A strict-correlation bound on the ground state of three electrons hopping on 7 sites of a triangular lattice

A finite lattice model has three spin-½ electrons, at most two per site. Along two unit vectors at 60°, the sites are A (1,0), B (0,1), C (1,1), D (2,1), E (3,1), F (0,2), G (1,2):

   A
  B C D E
   F G

The softened Coulomb pair energy 180/(r + 1) is rounded to w = 90, 66, 60, 49, 45 at squared distances r² = 1, 3, 4, 7, 9. A pair on one site has w = 180. A neutralizing background, −(3/7)Σ_j w_ij, gives the rounded site energies v = A −258, B −266, C −296, D −275, E −231, F −270, G −275. With n_i counting the particles on site i, the Hamiltonian is Ĥ = T + Σ v_i n_i + W, where W is the total repulsion and T hops with amplitude −t = −5 along the bonds AB, AC, BC, BF, CD, CF, CG, DE, DG, FG. E₀ is its lowest eigenvalue.

Bounds are rounded outwards (lower ones down, upper ones up). Gaps come from the printed numbers.

The pair energies are
    A   B   C   D   E   F   G
A 180  90  90  66  49  66  60
B     180  90  60  45  90  66
C         180  90  60  90  90
D             180  90  66  90
E                 180  49  66
F                     180  90
G                         180

Upper bounds. Without hopping, the best configuration (list of occupied sites) is ADF, with repulsion 66 + 66 + 66 = 198 and site energy −803, so E₀ ≤ −605. A trial vector from diagonalizing 147 states of least |S_z| gives E₀ ≤ −623.22, with ⟨n⟩ = A 0.35, B 0.47, C 0.45, D 0.66, E 0.30, F 0.51, G 0.25 (rounding makes them total 2.99). Gaps are relative to the 18.22 that hopping gains.

Lower bounds. For any potential u, Ĥ = (T + Σ (v_i + u_i) n_i) + (W − Σ u_i n_i). The first part describes free fermions, and is at least the sum of its lowest filled levels, which are rounded down here. The second is classical, and is at least its minimum over the 77 configurations.
1. Take u = 0. The filled levels sum to −2·301.45 − 278.20 = −881.10. The classical minimum is 164, at AEF. So E₀ ≥ −717.10 (gap 515%).
2. Take u = −v, which leaves bare hopping. The filled levels sum to −2·16.27 − 6.33 = −38.87. The classical minimum is 198 − 803 = −605, at ADF. So E₀ ≥ −643.87 (gap 113%).
3. Take the mean field of the trial occupations, Σ_{j≠i} w_ij ⟨n_j⟩ + 90⟨n_i⟩, rounded and shifted: u = (28, 37, 67, 41, 0, 40, 47). The filled levels sum to −2·246.11 − 237.80 = −730.02. The classical minimum is 198 − 109 = 89, at ADF. So E₀ ≥ −641.02 (gap 98%).
4. Maximize over u, which is Kohn–Sham theory with the strictly correlated functional, and round: u = (28, 37, 74, 45, 0, 41, 50). The filled levels sum to −2·243.13 − 236.11 = −722.37. The classical minimum is 198 − 114 = 84, at ADF (tied with BCD, BCE, BDG and CEF). So E₀ ≥ −638.37 (gap 83%).

Before u is rounded, mixtures of the free ground states and of the classical minima share one density, A 0.32, B 0.56, C 0.41, D 0.62, E 0.38, F 0.44, G 0.27 (uncertified). The determinant of the filled levels is itself a trial state, with energy at most −598.8, which is worse than not hopping at all. The gap of 15.15 has two sources: the trial vector lies 8.07 above step 4's sum of levels and 7.08 above its classical minimum. Eight of the vector's likeliest configurations are
configuration | repulsion W | Σu | W − Σu above its minimum | probability
ADF | 66 + 66 + 66 = 198 | 114 | 0 | 0.161
BCD | 90 + 60 + 90 = 240 | 156 | 0 | 0.111
BDF | 60 + 90 + 66 = 216 | 123 | 9 | 0.089
CDF | 90 + 90 + 66 = 246 | 160 | 2 | 0.088
BDG | 60 + 66 + 90 = 216 | 132 | 0 | 0.082
BCE | 90 + 45 + 60 = 195 | 111 | 0 | 0.068
CEF | 60 + 90 + 49 = 199 | 115 | 0 | 0.063
AEF | 49 + 66 + 49 = 164 | 69 | 11 | 0.041

Changing the hopping, with u optimized anew and each gap relative to that hopping's gain:
t | E₀ ≥, with u = 0 | E₀ ≥, best u | E₀ ≤ | gap
2 | −706.6 | −616.16 | −607.89 | 286%
5 | −717.1 | −638.37 | −623.22 | 83%
20 | −817.1 | −753.56 | −727.02 | 22%
50 | −1045.5 | −986.38 | −953.99 | 9.3%
200 | −2208.2 | −2151.95 | −2115.47 | 2.4%